17 free fermions in an octomino

· A B C
D E · ·
F G · ·
H · · ·

A to H are unit squares. Spinless fermions fill the lowest 17 levels λₙ of the continuum −∇² in their union, which has hard walls. Bound each level and the total energy. What would spin change?

Bounds are rounded outwards (lower ones down, upper ones up). Gaps and percentages come from the printed bounds.

With area 8, the Li–Yau bound on the sum is 2π×17²/8 ≥ 226.9. Cutting the region into rectangles, and freeing each side that isn't entirely wall, lowers every level. A rectangle's levels are π² times the sum of (half-waves/length)² along x and y:

piece | size | hard on | levels/π²
A | 1×1 | left, top | (1/2)² + (1/2)² = 1/2; (1/2)² + (3/2)² = 5/2; (3/2)² + (1/2)² = 5/2; too high: (3/2)² + (3/2)² = 9/2
BC | 2×1 | right, bottom, top | (1/4)² + 1 = 17/16; (3/4)² + 1 = 25/16; (5/4)² + 1 = 41/16; too high: (1/4)² + 2² = 65/16
DEFG | 2×2 | left, right | (1/2)² + 0 = 1/4; (1/2)² + (1/2)² = 1/2; 1 + 0 = 1; (1/2)² + 1 = 5/4; 1 + (1/2)² = 5/4; 1 + 1 = 2; (3/2)² + 0 = 9/4; (1/2)² + (3/2)² = 5/2; (3/2)² + (1/2)² = 5/2; 1 + (3/2)² = 13/4; (3/2)² + 1 = 13/4; too high: 2² + 0 = 4
H | 1×1 | left, right, bottom | 1 + (1/2)² = 5/4; 1 + (3/2)² = 13/4; too high: 2² + (1/2)² = 17/4

Hard partitions raise every level:

piece | size | levels/π²
ABC | 3×1 | (1/3)² + 1 = 10/9; (2/3)² + 1 = 13/9; 1 + 1 = 2; (4/3)² + 1 = 25/9; (5/3)² + 1 = 34/9; (1/3)² + 2² = 37/9; too high: (2/3)² + 2² = 40/9
DEFG | 2×2 | (1/2)² + (1/2)² = 1/2; (1/2)² + 1 = 5/4; 1 + (1/2)² = 5/4; 1 + 1 = 2; (1/2)² + (3/2)² = 5/2; (3/2)² + (1/2)² = 5/2; 1 + (3/2)² = 13/4; (3/2)² + 1 = 13/4; (1/2)² + 2² = 17/4; 2² + (1/2)² = 17/4; too high: (3/2)² + (3/2)² = 9/2
H | 1×1 | 1 + 1 = 2; too high: 1 + 2² = 5

Crouzeix–Raviart levels μₙ on triangles of diameter at most h give 1/λₙ ≤ 1/μₙ + (0.1893h)² (Liu). This proves λ₂₁ ≥ 44.8, which lets the Lehmann–Goerisch method turn 20 piecewise polynomial Ritz functions into lower bounds. Level by level, there are four lower bounds and two upper ones:

n | ≥ cut | ≥ enclosing 4×4 box | ≥ Liu | ≥ Lehmann | ≤ Ritz | ≤ partitioned
1 | 2.46 | 1.23 | 4.46 | 4.4889 | 4.4890 | 4.94
2 | 4.93 | 3.08 | 8.64 | 8.7353 | 8.7355 | 10.97
3 | 4.93 | 3.08 | 10.47 | 10.5531 | 10.5533 | 12.34
4 | 9.86 | 4.93 | 12.22 | 12.2917 | 12.2918 | 12.34
5 | 10.48 | 6.16 | 12.41 | 12.4912 | 12.4913 | 14.26
6 | 12.33 | 6.16 | 14.55 | 14.6480 | 14.6481 | 19.74
7 | 12.33 | 8.01 | 17.65 | 17.7761 | 17.7763 | 19.74
8 | 12.33 | 8.01 | 19.60 | 19.7392 | 19.7393 | 19.74
9 | 15.42 | 10.48 | 22.23 | 22.4946 | 22.4948 | 24.68
10 | 19.73 | 10.48 | 24.09 | 24.3701 | 24.3702 | 24.68
11 | 22.20 | 11.10 | 25.00 | 25.2501 | 25.2503 | 27.42
12 | 24.67 | 12.33 | 27.19 | 27.4963 | 27.4967 | 32.08
13 | 24.67 | 12.33 | 30.60 | 31.0449 | 31.0455 | 32.08
14 | 24.67 | 15.42 | 32.42 | 32.9133 | 32.9140 | 37.29
15 | 24.67 | 15.42 | 34.89 | 35.4425 | 35.4443 | 40.58
16 | 25.29 | 16.03 | 35.63 | 36.2091 | 36.2112 | 41.95
17 | 32.07 | 16.03 | 39.28 | 40.0622 | 40.0671 | 41.95

Below, bracketing sums the cut and partitioned columns, and the finer Liu row and the last row sum theirs. The other rows are separate runs. Rows with a polynomial degree use Lehmann–Goerisch and Ritz, on meshes that are plain or graded towards the re-entrant corners. Liu's totals are compared with the last upper bound.

method | size | total ≥ | total ≤ | gap/upper | time
bracketing | 4 and 3 pieces | 283 | 417 | 32% | –
Liu, h = 0.35 | 352 edges | 317.6 | – | 16% | 30 ms
Liu, h = 0.088 | 6016 edges | 371.3 | – | 1.3% | 0.5 s
degree 2 | 97 functions | no bound, as Ritz value 20 is 46.55 | 400.0 | – | 5 ms
degree 3 | 241 functions | 364 | 379 | 4.0% | 20 ms
degree 3, graded | 547 functions | 368.3 | 377.3 | 2.4% | 30 ms
degree 5, graded | 2461 functions | 376.006 | 376.019 | 0.0035% | 0.1 s

With spin ½, the 17 particles can share orbitals.

up, down | lower | upper | share of the polarized energy
16, 1 | 340.43 | 340.45 | 91%
15, 2 | 312.95 | 312.97 | 83%
14, 3 | 288.07 | 288.08 | 77%
13, 4 | 267.44 | 267.46 | 71%
12, 5 | 248.89 | 248.90 | 66%
11, 6 | 236.04 | 236.05 | 63%
10, 7 | 228.57 | 228.58 | 61%
9, 8 | 223.94 | 223.95 | 60%